Going beyond T2′ by ruling out fractions of an electron

Example 1: TiFO⁺ with its Ti–O bond stretched to 2.50 Å (singlet), in def2-SVP

TiFO⁺, linear at the metal, with its Ti–O bond stretched from 1.60 to 2.50 Å. Its nuclei are fixed at these points, in Å:
Ti 0 0 0.104
F 0 0 1.874
O 0 0 −2.396
We keep 16 electrons in 48 localized RHF/def2-SVP orbitals, and freeze 22 core electrons. They are 8 filled, 6 empty valence and 34 outer.

H is the Hamiltonian in these orbitals, defined by its integrals rounded to doubles, and E₀ is its lowest singlet energy, in this finite basis and not the continuum. Energies are in millihartree, measured from the Hartree–Fock energy, rounded to −1021.82687 hartree. Hartree–Fock means the solution that our iterations reach, which need not be the lowest. Bounds are proved, rounding errors included, and other numbers are only computed. The bounds are rounded outwards, and the windows between them come from the printed numbers, as do percentages. A solve can stop short of its optimum, usually by under 0.1 millihartree, so two solves of the same program can differ slightly.

A lower bound L comes from a semidefinite program that writes H − L as a sum of squares, plus terms that vanish at this electron number and spin. The P, Q and G conditions supply the squares O†O in which O is a sum of terms a_p a_q (P), of terms a†_p a†_q (Q), or of terms a†_p a_q and a constant (G). The T2′ condition supplies (C + u)†(C + u) + (C + v)(C + v)†, whose three-body parts cancel. Here C is a sum of cubic terms a†_p a_q a_r, and u and v are sums of single annihilators. We use the doublet part of T2′, in which C has spin ½ and is a sum of terms E_pq a_r, where E_pq = a†_p↑ a_q↑ + a†_p↓ a_q↓. The dual program minimizes the energy over one- and two-electron density matrices that give the vanishing terms a zero mean and no allowed square a negative one. No real state need have these relaxed density matrices.

An upper bound comes from a trial state, for which we try two or more choices of orbitals and starting point, suggested by a rough solve with T2′, and keep the most promising. Apart from the bound, we compute the state's second-order perturbation correction, from a random sample of its terms if there are too many to sum. After the rough solve, each solve starts near the trial state's density matrices or from an earlier solution, so a relaxed value that hardly affects the lower bound can stay too close to the trial state's.

A selected-CI trial state of about 1 million determinants in atom-centred orbitals gives E₀ ≤ −724.1, and second-order perturbation theory would lower its energy by 19.1. P, Q and G give E₀ ≥ −919.3, so the window between the bounds is 195.2 wide. Adding T2′ gives E₀ ≥ −795.2, a window of 71.1. The rest of T2′, and the T1 condition, whose C is a sum of terms a_p a_q a_r, would together add 1.6.

To see what the relaxed density matrices of T2′ still get wrong, we recombine the orbitals into orthonormal ones that each lie on one atom. An arrow gives the neighbour that a hybrid points to. Outer orbitals lie beyond the valence shells.
number | orbital | occupation in the trial state | relaxed
1 | sd(Ti→F) | 0.38 | 0.45
2 | sp(F→Ti) | 1.67 | 1.66
3 | dyz(Ti) | 0.34 | 0.33
4 | py(O) | 0.99 | 1.20
5 | dxz(Ti) | 0.34 | 0.33
6 | px(O) | 0.99 | 1.20
7 | sp(F) | 1.97 | 1.95
8 | px(F) | 1.89 | 1.83
9 | py(F) | 1.89 | 1.83
10 | s(O) | 1.95 | 1.94
11 | pz(O) | 1.93 | 1.83
12 | dxy(Ti) | 0.73 | 0.59
13 | dx²−y²(Ti) | 0.73 | 0.59
14 | sd(Ti) | 0.03 | 0.05
15–30 | outer(Ti) | 0.05 | 0.06
31–39 | outer(F) | 0.06 | 0.07
40–48 | outer(O) | 0.06 | 0.07

The number N_A of electrons in any set A of these orbitals has integer eigenvalues, so (N_A − k)(N_A − k − 1) ≥ 0 for every integer k. If N_A has the mean k + f, with 0 ≤ f < 1, this says that its variance is at least f(1 − f). That is a condition on the two-electron density matrix, but P, Q, G and T2′ don't always imply it. Where it fails, we let X be the sum of the most violated of these operators, and bound H − μX, which lies below H for μ ≥ 0. The bound is concave in μ, and its slope is minus the relaxed mean of X. So the first slope limits the gain, and the best μ is where that mean changes sign. We round the largest possible gains up.

Each of up to four rounds tests one or more sets that hold all the orbitals of an atom or a fragment. Later rounds skip those that were far from violated, but always keep the tightest. Each round also runs a local search over all sets from 300 random starts, but we list and use the set that this finds only if it is violated by at least 0.01, and by 15% more than the others. We start at the μ whose largest possible gain is about 45% of the distance from the bound to the trial energy with its second-order correction, and choose up to five more from the results so far and the distance that is left.

Round 1.
set | mean and variance in the trial state | relaxed | relaxed variance − f(1 − f)
A1 = {4, 6, 10, 11, 40–48}, on O | 5.919, 0.127 | 6.242, 0.181 | 0.181 − 0.242·0.758 = −0.002
A2 = {1, 3, 5, 12–30}, on Ti | 2.610, 0.505 | 2.406, 0.544 | 0.544 − 0.406·0.594 = 0.303
A3 = {2, 7–9, 31–39}, on F | 7.471, 0.409 | 7.352, 0.417 | 0.417 − 0.352·0.648 = 0.189
A4 = {3, 5, 8, 9, 12, 13, 19, 20, 22–26, 28–30, 32, 33, 35, 38, 39}, found by a search | 5.971, 0.048 | 5.571, 0.080 | 0.080 − 0.571·0.429 = −0.165
Take X = (N_A4 − 5)(N_A4 − 6), whose relaxed mean is −0.165.
μ | largest possible gain | E₀ ≥ | gain | relaxed mean of N_A4 | of X
140 | 23.1 | −1658.7 | −863.5 | 1.38 | 19.465
95 | 15.7 | −1023.0 | −227.8 | 2.79 | 8.774
68 | 11.3 | −852.0 | −56.8 | 3.66 | 4.404
53 | 8.8 | −806.3 | −11.1 | 4.68 | 1.658
42 | 7.0 | −795.0 | 0.2 | 5.20 | 0.567
33 | 5.5 | −792.1 | 3.1 | 5.45 | 0.120
We keep μ = 33, which leaves a window of 68.0.

Round 2 still finds a violation, but its first solve doesn't converge, so we stop.

So the best try gives −792.1 ≤ E₀ ≤ −724.1, and these inequalities have closed 4.4% of the window that T2′ left.

Example 2: NeF⁺ at 2.55 Å (singlet), in def2-SVP

The definitions and methods carry over from above, with every symbol now referring to this example.

NeF⁺, with its nuclei 2.55 Å apart along z. We keep 14 electrons in 26 localized RHF/def2-SVP orbitals, and freeze 4 core electrons. They are 7 filled, 1 empty valence and 18 outer.

Energies are in millihartree, measured from the Hartree–Fock energy, rounded to −226.92467 hartree.

A selected-CI trial state of about 1 million determinants in localized orbitals gives E₀ ≤ −359.6, and second-order perturbation theory would lower its energy by 0.12. P, Q and G give E₀ ≥ −533.6, so the window between the bounds is 174.0 wide. Adding T2′ gives E₀ ≥ −424.0, a window of 64.4. The rest of T2′, and the T1 condition, whose C is a sum of terms a_p a_q a_r, would together add 32.9.

To see what the relaxed density matrices of T2′ still get wrong, we recombine the orbitals into orthonormal ones that each lie on one atom.
number | orbital | occupation in the trial state | relaxed
1 | s(Ne) | 1.99 | 1.99
2 | pz(Ne) | 1.95 | 1.83
3 | px(Ne) | 1.98 | 1.83
4 | py(Ne) | 1.98 | 1.83
5 | s(F) | 1.99 | 1.98
6 | px(F) | 1.71 | 1.36
7 | py(F) | 1.71 | 1.36
8 | pz(F) | 0.59 | 1.69
9–17 | outer(Ne) | 0.06 | 0.09
18–26 | outer(F) | 0.05 | 0.06

Round 1.
set | mean and variance in the trial state | relaxed | relaxed variance − f(1 − f)
A1 = {1–4, 9–17}, on Ne | 7.962, 0.039 | 7.558, 0.020 | 0.020 − 0.558·0.442 = −0.227
Take X = (N_A1 − 7)(N_A1 − 8), whose relaxed mean is −0.227.
μ | largest possible gain | E₀ ≥ | gain | relaxed mean of N_A1 | of X
130 | 29.6 | −396.6 | 27.4 | 7.61 | −0.191
260 | 59.1 | −377.2 | 46.8 | 7.73 | −0.085
420 | 95.4 | −376.1 | 47.9 | 7.70 | 0.112
360 | 81.8 | −373.1 | 50.9 | 7.76 | 0.009
We keep μ = 360, which leaves a window of 13.5.

Round 2, keeping what we have subtracted so far.
set | mean and variance in the trial state | relaxed | relaxed variance − f(1 − f)
A1 | 7.962, 0.039 | 7.764, 0.190 | 0.190 − 0.764·0.236 = 0.010
Too little violation is left in these sets to be worth another round.

So the best try gives −373.1 ≤ E₀ ≤ −359.6, and these inequalities have closed 79% of the window that T2′ left.

Example 3: molecular silicon dioxide with its Si–O3 bond stretched to 3.30 Å, in 6-31G

The definitions and methods carry over from above, with every symbol now referring to this example.

Molecular silicon dioxide (O₂Si, SMILES O=[Si]=O, with its heavy atoms numbered from the left), with its Si–O3 bond stretched from 1.49 to 3.30 Å. Its nuclei are fixed at these points, in Å:
O1 0 0 1.973
Si 0 0 0.482
O3 0 0 −2.818
We keep 16 electrons in 24 localized RHF/6-31G orbitals, and freeze 14 core electrons. They are 8 filled, 4 empty valence and 12 outer.

Energies are in millihartree, measured from the Hartree–Fock energy, rounded to −438.35591 hartree.

A selected-CI trial state of about 1 million determinants in localized orbitals gives E₀ ≤ −298.9, and second-order perturbation theory would lower its energy by 0.81. P, Q and G give E₀ ≥ −395.9, so the window between the bounds is 97.0 wide. Adding T2′ gives E₀ ≥ −318.4, a window of 19.5. The rest of T2′, and the T1 condition, whose C is a sum of terms a_p a_q a_r, would together add 3.7.

To see what the relaxed density matrices of T2′ still get wrong, we recombine the orbitals into orthonormal ones that each lie on one atom. An arrow gives the neighbour that a hybrid points to.
number | orbital | occupation in the trial state | relaxed
1 | sp(O1) | 1.98 | 1.92
2 | sp(O1→Si) | 1.52 | 1.51
3 | sp(Si→O1) | 0.49 | 0.49
4 | px(O1) | 1.52 | 1.52
5 | px(Si) | 0.48 | 0.51
6 | py(O1) | 1.53 | 1.52
7 | py(Si) | 0.48 | 0.51
8 | s(Si) | 1.93 | 1.78
9 | s(O3) | 1.99 | 1.99
10 | px(O3) | 0.99 | 1.49
11 | py(O3) | 1.98 | 1.42
12 | pz(O3) | 1.01 | 1.23
13–16 | outer(O1) | 0.04 | 0.05
17–20 | outer(Si) | 0.02 | 0.03
21–24 | outer(O3) | 0.04 | 0.05

Round 1.
set | mean and variance in the trial state | relaxed | relaxed variance − f(1 − f)
A1 = {9–12, 21–24}, on O3 | 6.014, 0.023 | 6.173, 0.022 | 0.022 − 0.173·0.827 = −0.121
A2 = {1, 2, 4, 6, 13–16}, on O1 | 6.588, 0.668 | 6.519, 0.632 | 0.632 − 0.519·0.481 = 0.382
A3 = {3, 5, 7, 8, 17–20}, on Si | 3.398, 0.685 | 3.309, 0.647 | 0.647 − 0.309·0.691 = 0.433
Take X = (N_A1 − 6)(N_A1 − 7), whose relaxed mean is −0.121.
μ | largest possible gain | E₀ ≥ | gain | relaxed mean of N_A1 | of X
69 | 8.4 | −312.8 | 5.6 | 6.08 | −0.036
110 | 13.4 | −312.6 | 5.8 | 6.02 | 0.024
90 | 10.9 | −312.4 | 6.0 | 6.04 | −0.002
We keep μ = 90, which leaves a window of 13.5.

Round 2, keeping what we have subtracted so far.
set | mean and variance in the trial state | relaxed | relaxed variance − f(1 − f)
A1 | 6.014, 0.023 | 6.045, 0.040 | 0.040 − 0.045·0.955 = −0.003
Too little violation is left in these sets to be worth another round.

So the best try gives −312.4 ≤ E₀ ≤ −298.9, and these inequalities have closed 31% of the window that T2′ left.

Example 4: difluorocarbene with its F1–C and C–F3 bonds stretched to 3.15 Å, in 6-31+G

The definitions and methods carry over from above, with every symbol now referring to this example.

Difluorocarbene (CF₂, SMILES F[C]F, with its heavy atoms numbered from the left), with its F1–C and C–F3 bonds stretched from 1.30 to 3.15 Å. Its nuclei are fixed at these points, in Å:
F1 0 −2.508 0.476
C 0 0 −1.429
F3 0 2.508 0.476
We keep 18 electrons in 36 localized RHF/6-31+G orbitals, and freeze 6 core electrons. They are 9 filled, 3 empty valence and 24 outer.

Energies are in millihartree, measured from the Hartree–Fock energy, rounded to −236.01626 hartree.

A selected-CI trial state of about 1 million determinants in atom-centred orbitals gives E₀ ≤ −619.9, and second-order perturbation theory would lower its energy by 4.2. P, Q and G give E₀ ≥ −735.0, so the window between the bounds is 115.1 wide. Adding T2′ gives E₀ ≥ −666.9, a window of 47.0. The rest of T2′, and the T1 condition, whose C is a sum of terms a_p a_q a_r, would together add 14.8.

To see what the relaxed density matrices of T2′ still get wrong, we recombine the orbitals into orthonormal ones that each lie on one atom. An arrow gives the neighbour that a hybrid points to.
number | orbital | occupation in the trial state | relaxed
1 | s(F1) | 1.99 | 1.99
2 | px(F1) | 1.98 | 1.75
3 | p(F1) | 1.98 | 1.75
4 | p(F1→C) | 0.98 | 1.60
5 | p(C→F1) | 0.05 | 0.52
6 | s(C) | 1.92 | 1.89
7 | p(C→F3) | 0.97 | 0.53
8 | p(F3→C) | 1.01 | 1.58
9 | s(F3) | 1.99 | 1.99
10 | px(F3) | 1.98 | 1.76
11 | p(F3) | 1.98 | 1.77
12 | px(C) | 0.99 | 0.69
13–20 | outer(F1) | 0.06 | 0.08
21–28 | outer(C) | 0.04 | 0.04
29–36 | outer(F3) | 0.06 | 0.08

Round 1.
set | mean and variance in the trial state | relaxed | relaxed variance − f(1 − f)
A1 = {1–4, 13–20}, on F1 | 6.999, 0.006 | 7.167, 0.005 | 0.005 − 0.167·0.833 = −0.134
A2 = {5–7, 12, 21–28}, on C | 3.972, 0.042 | 3.666, 0.046 | 0.046 − 0.666·0.334 = −0.176
A3 = {8–11, 29–36}, on F3 | 7.029, 0.036 | 7.167, 0.014 | 0.014 − 0.167·0.833 = −0.125
Take X = (N_A1 − 7)(N_A1 − 8) + (N_A2 − 3)(N_A2 − 4) + (N_A3 − 7)(N_A3 − 8), whose relaxed mean is −0.435.
μ | largest possible gain | E₀ ≥ | gain | relaxed mean of N_A1, N_A2, N_A3 | of X
44 | 19.2 | −650.9 | 16.0 | 7.12, 3.76, 7.12 | −0.281
88 | 38.3 | −666.4 | 0.5 | 6.61, 4.78, 6.61 | 5.095
83 | 36.2 | −653.2 | 13.7 | 6.88, 4.24, 6.88 | 1.367
75 | 32.7 | −647.6 | 19.3 | 7.00, 4.00, 7.00 | 0.314
66 | 28.8 | −646.7 | 20.2 | 7.06, 3.87, 7.06 | −0.037
We keep μ = 66, which leaves a window of 26.8.

Round 2 still finds a violation, but its first solve doesn't converge, so we stop.

So the best try gives −646.7 ≤ E₀ ≤ −619.9, and these inequalities have closed 43% of the window that T2′ left.

Example 5: difluorocarbene with its C–F3 bond stretched to 2.60 Å, in 6-31G

The definitions and methods carry over from above, with every symbol now referring to this example.

Difluorocarbene (CF₂, SMILES F[C]F, with its heavy atoms numbered from the left), with its C–F3 bond stretched from 1.30 to 2.60 Å. Its nuclei are fixed at these points, in Å:
F1 0.014 −1.427 0
C −0.852 −0.456 0
F3 0.554 1.731 0
We keep 18 electrons in 24 localized RHF/6-31G orbitals, and freeze 6 core electrons. They are 9 filled, 3 empty valence and 12 outer.

Energies are in millihartree, measured from the Hartree–Fock energy, rounded to −236.37107 hartree.

A selected-CI trial state of about 1 million determinants in localized orbitals gives E₀ ≤ −409.3, and second-order perturbation theory would lower its energy by 2.9. P, Q and G give E₀ ≥ −507.0, so the window between the bounds is 97.7 wide. Adding T2′ gives E₀ ≥ −429.1, a window of 19.8. The rest of T2′, and the T1 condition, whose C is a sum of terms a_p a_q a_r, would together add 8.3.

To see what the relaxed density matrices of T2′ still get wrong, we recombine the orbitals into orthonormal ones that each lie on one atom. An arrow gives the neighbour that a hybrid points to.
number | orbital | occupation in the trial state | relaxed
1 | sp(F1) | 1.99 | 1.98
2 | p(F1) | 1.88 | 1.83
3 | pz(F1) | 1.77 | 1.80
4 | sp(F1→C) | 1.42 | 1.42
5 | sp(C→F1) | 0.59 | 0.59
6 | s(C) | 1.93 | 1.91
7 | p(C→F3) | 0.93 | 0.65
8 | p(F3→C) | 1.17 | 1.51
9 | s(F3) | 1.99 | 1.99
10 | p(F3) | 1.98 | 1.90
11 | pz(F3) | 1.96 | 1.76
12 | pz(C) | 0.28 | 0.53
13–16 | outer(F1) | 0.04 | 0.04
17–20 | outer(C) | 0.03 | 0.03
21–24 | outer(F3) | 0.05 | 0.06

Round 1.
set | mean and variance in the trial state | relaxed | relaxed variance − f(1 − f)
A1 = {8–11, 21–24}, on F3 | 7.157, 0.152 | 7.214, 0.083 | 0.083 − 0.214·0.786 = −0.085
A2 = {1–4, 13–16}, on F1 | 7.093, 0.533 | 7.079, 0.524 | 0.524 − 0.079·0.921 = 0.451
A3 = {5–7, 12, 17–20}, on C | 3.750, 0.632 | 3.707, 0.582 | 0.582 − 0.707·0.293 = 0.375
Take X = (N_A1 − 7)(N_A1 − 8), whose relaxed mean is −0.085.
μ | largest possible gain | E₀ ≥ | gain | relaxed mean of N_A1 | of X
88 | 7.5 | −424.1 | 5.0 | 7.17 | −0.026
140 | 11.9 | −424.2 | 4.9 | 7.11 | 0.051
120 | 10.2 | −423.7 | 5.4 | 7.14 | 0.009
We keep μ = 120, which leaves a window of 14.4.

Round 2, keeping what we have subtracted so far.
set | mean and variance in the trial state | relaxed | relaxed variance − f(1 − f)
A1 | 7.157, 0.152 | 7.142, 0.131 | 0.131 − 0.142·0.858 = 0.009
Too little violation is left in these sets to be worth another round.

So the best try gives E₀ ≥ −423.7, and these inequalities have closed 27% of the window that T2′ left. Using T1 and the rest of T2′ instead does better, and gives −420.8 ≤ E₀ ≤ −409.3. We haven't combined the two.

Example 6: the anion H₂NO₂⁻ (SMILES NO[O-]) with its O2–O3 bond stretched to 3.40 Å, in 6-31G

The definitions and methods carry over from above, with every symbol now referring to this example.

The anion H₂NO₂⁻ (SMILES NO[O-], with its heavy atoms numbered from the left), with its O2–O3 bond stretched from 1.42 to 3.40 Å. Its nuclei are fixed at these points, in Å:
N 0.295 −1.633 0
O2 0.999 −0.392 0
O3 −1.175 2.223 0
H4 −0.328 −1.605 −0.815
H5 −0.328 −1.605 0.815
We keep 20 electrons in 28 localized RHF/6-31G orbitals, and freeze 6 core electrons. They are 10 filled, 4 empty valence and 14 outer.

Energies are in millihartree, measured from the Hartree–Fock energy, rounded to −204.93852 hartree.

A selected-CI trial state of about 1 million determinants in natural orbitals gives E₀ ≤ −427.3, and second-order perturbation theory would lower its energy by 5.8. P, Q and G give E₀ ≥ −574.2, so the window between the bounds is 146.9 wide. Adding T2′ gives E₀ ≥ −475.4, a window of 48.1. The rest of T2′, and the T1 condition, whose C is a sum of terms a_p a_q a_r, would together add 9.9.

To see what the relaxed density matrices of T2′ still get wrong, we recombine the orbitals into orthonormal ones that each lie on one atom. An arrow gives the neighbour that a hybrid points to.
number | orbital | occupation in the trial state | relaxed
1 | sp(N) | 1.79 | 1.84
2 | sp(N→O2) | 0.98 | 1.02
3 | sp(O2→N) | 1.03 | 1.00
4 | sp(N→H4) | 1.22 | 1.20
5 | s(H4) | 0.77 | 0.81
6 | sp(N→H5) | 1.22 | 1.20
7 | s(H5) | 0.77 | 0.81
8 | s(O2) | 1.97 | 1.97
9 | pz(O2) | 1.96 | 1.90
10 | p(O2) | 1.20 | 1.48
11 | s(O3) | 1.98 | 1.99
12 | p(O3) | 1.79 | 1.73
13 | pz(O3) | 1.17 | 1.75
14 | p′(O3) | 1.96 | 1.14
15–18 | outer(N) | 0.03 | 0.03
19–22 | outer(O2) | 0.05 | 0.06
23–26 | outer(O3) | 0.09 | 0.07
27 | outer(H4) | 0.00 | 0.00
28 | outer(H5) | 0.00 | 0.00

Round 1.
set | mean and variance in the trial state | relaxed | relaxed variance − f(1 − f)
A1 = {11–14, 23–26}, on O3 | 6.995, 0.007 | 6.668, 0.007 | 0.007 − 0.668·0.332 = −0.215
A2 = {1, 2, 4, 6, 15–18}, on N | 5.243, 1.108 | 5.288, 1.073 | 1.073 − 0.288·0.712 = 0.868
A3 = {3, 8–10, 19–22}, on O2 | 6.207, 0.489 | 6.413, 0.465 | 0.465 − 0.413·0.587 = 0.223
Take X = (N_A1 − 6)(N_A1 − 7), whose relaxed mean is −0.215.
μ | largest possible gain | E₀ ≥ | gain | relaxed mean of N_A1 | of X
88 | 19.0 | −457.6 | 17.8 | 6.75 | −0.179
180 | 38.7 | −445.1 | 30.3 | 6.90 | −0.068
290 | 62.4 | −451.8 | 23.6 | 7.16 | 0.781
270 | 58.1 | −444.0 | 31.4 | 6.99 | 0.160
250 | 53.8 | −442.5 | 32.9 | 6.97 | 0.021
230 | 49.5 | −442.7 | 32.7 | 6.95 | −0.027
We keep μ = 250, which leaves a window of 15.2.

Round 2, keeping what we have subtracted so far.
set | mean and variance in the trial state | relaxed | relaxed variance − f(1 − f)
A1 | 6.995, 0.007 | 6.968, 0.052 | 0.052 − 0.968·0.032 = 0.021
A3 | 6.207, 0.489 | 6.227, 0.486 | 0.486 − 0.227·0.773 = 0.311
A4 = {11–13, 23–26}, found by a search | 5.032, 0.038 | 5.429, 0.221 | 0.221 − 0.429·0.571 = −0.024
Take X = (N_A4 − 5)(N_A4 − 6), whose relaxed mean is −0.024.
μ | largest possible gain | E₀ ≥ | gain | relaxed mean of N_A4 | of X
170 | 4.1 | −1807.2 | −1364.7 | 0.14 | 28.772
120 | 2.9 | −1138.8 | −696.3 | 2.06 | 11.732
61 | 1.5 | −520.3 | −77.8 | 3.37 | 5.470
47 | 1.2 | −467.5 | −25.0 | 4.51 | 2.313
36 | 0.9 | −453.0 | −10.5 | 5.24 | 0.732
21 | 0.6 | −445.9 | −3.4 | 5.39 | 0.309
No try gains enough to keep, so we stop.
The best μ is smaller than any of these, and could gain at most 0.6.

So the best try gives −442.5 ≤ E₀ ≤ −427.3, and these inequalities have closed 68% of the window that T2′ left.